Frustrating spins 1 on a butterfly with four outer sites

All 8 sites have spin s = 1. H = Σ J Sᵢ·Sⱼ over 13 bonds:
J = 2 on 1–3, 1–4, 2–3, 2–4
J = 1 on 1–5, 1–6, 2–7, 2–8
J = x on 1–2, 3–5, 3–7, 4–6, 4–8
As x rises from 0, bound the first point x* at which the ground state's total spin changes.

Bounds are rounded outwards (lower ones down, upper ones up), and the intercepts and slopes of the states' lines are rounded up. Percentages come from the printed bounds.

Write H = A + xB. For x ≤ 0, Lieb–Mattis applies to the sublattices {1,2} and {3…8}, of spins 2×1 = 2 and 6×1 = 6, so S = 4. Let E be the lowest energy with S = 4, and F that of the other 8 sectors. Certified diagonalization (<0.1 s) gives, at x = 0:
S | multiplets | energy ≥ | slope ⟨B⟩ ≤
0 | 91 | −12.646 | 0.639
1 | 232 | −13.154 | 1.512
2 | 280 | −13.770 | 2.490
3 | 238 | −14.398 | 3.503
4 | 154 | −15.015 | 4.539
5 | 76 | −10.529 | 4.255
6 | 28 | −4.724 | 4.211
7 | 7 | 2.725 | 4.494
The one sector left out has energy ≥ 11.999.

Split B into solvable pieces, with S(…) summing spins:
  S₃·S(5,7) ≥ −1×(2 + 1) = −3; likewise S₄·S(6,8)
  S₁·S₂ ≥ −1×(1 + 1) = −2
So B ≥ −2×3 − 2 = −8. By Weyl, F ≥ −14.398 − 8x while E's state at x = 0 gives E ≤ −15.014 + 4.539x, so x* ≥ 0.616/12.539 ≥ 0.0491.

E and F are concave, so they lie above their chords and below their states' lines ⟨A⟩ + x⟨B⟩. The spin holds while one of E's lines is under F's chords, and has changed once one of F's lines is under E's chords. A coarse scan first finds the spin changed at x = 1, so start there.
x = 1: E ≥ −11.223 with line −12.239 + 1.018x, and F ≥ −12.524 (S = 0) with line −11.712 − 0.81x.
  −15.014 + 4.539x minus F's chord is −0.616 at 0 and 2.049 at 1, so x* ≥ 1×0.616/2.665 ≥ 0.23.
  −11.712 − 0.81x minus E's chord is 3.303 at 0 and −1.299 at 1, so x* ≤ 1×3.303/4.602 ≤ 0.72.
x = 0.5: E ≥ −12.828 with line −14.894 + 4.134x, and F ≥ −12.729 (S = 3) with line −14.273 + 3.09x.
  [0, 0.5] is safe: at worst, at 0.5, −12.827 < −12.729.
  −14.894 + 4.134x minus F's chord is −0.098 at 0.5 and 1.764 at 1, so x* ≥ 0.5 + 0.5×0.098/1.862 ≥ 0.52.
  −11.712 − 0.81x minus E's chord is 0.711 at 0.5 and −1.299 at 1, so x* ≤ 0.5 + 0.5×0.711/2.01 ≤ 0.68.
x = 0.75: E ≥ −11.859 with line −14.486 + 3.505x, and F ≥ −12.411 (S = 0) with line −12.289 − 0.16x.
  −14.894 + 4.134x minus F's chord is −0.098 at 0.5 and 0.6175 at 0.75, so x* ≥ 0.5 + 0.25×0.098/0.7155 ≥ 0.534.
  −12.289 − 0.16x minus E's chord is 0.459 at 0.5 and −0.55 at 0.75, so x* ≤ 0.5 + 0.25×0.459/1.009 ≤ 0.614.
x = 0.57: E ≥ −12.543 with line −14.832 + 4.019x, and F ≥ −12.517 (S = 3) with line −14.205 + 2.963x.
  [0.5, 0.57] is safe: at worst, at 0.57, −12.541 < −12.517.
  −14.832 + 4.019x minus F's chord is −0.02417 at 0.57 and 0.59325 at 0.75, so x* ≥ 0.57 + 0.18×0.02417/0.61742 ≥ 0.577.
  −14.205 + 2.963x minus E's chord is 0.02691 at 0.57 and −0.12375 at 0.75, so x* ≤ 0.57 + 0.18×0.02691/0.15066 ≤ 0.603.
x = 0.61: E ≥ −12.3829 with line −14.7845 + 3.9373x, and F ≥ −12.4095 (S = 2) with line −13.4807 + 1.7563x.
  −14.7845 + 3.9373x minus F's chord is −0.023239 at 0.57 and 0.026753 at 0.61, so x* ≥ 0.57 + 0.04×0.023239/0.049992 ≥ 0.5885.
  −14.205 + 2.963x minus E's chord is 0.02691 at 0.57 and −0.01467 at 0.61, so x* ≤ 0.57 + 0.04×0.02691/0.04158 ≤ 0.5959.
x = 0.592: E ≥ −12.4541 with line −14.8074 + 3.9753x, and F ≥ −12.4519 (S = 3) with line −14.1769 + 2.9141x.
  [0.57, 0.592] is safe: at worst, at 0.592, −12.454 < −12.452.
  −14.8074 + 3.9753x minus F's chord is −0.0021224 at 0.592 and 0.027033 at 0.61, so x* ≥ 0.592 + 0.018×0.0021224/0.0291554 ≥ 0.5933.
  −14.1769 + 2.9141x minus E's chord is 0.0023472 at 0.592 and −0.016399 at 0.61, so x* ≤ 0.592 + 0.018×0.0023472/0.0187462 ≤ 0.5943.

So 0.5933 ≤ x* ≤ 0.5943. The width is 0.17% of the lower end, and Weyl's bound reached 8.3% of that end. To first order in x, S = 3 would cross at (−14.398 + 15.015)/(4.539 − 3.503) ≈ 0.596. Classical spins start to cant near 0.586. Further diagonalization finds a ground state with S = 3 at x = 0.596; S = 0 at x = 1; S = 2 at x = 1.5, 2, 3, 5 and 10.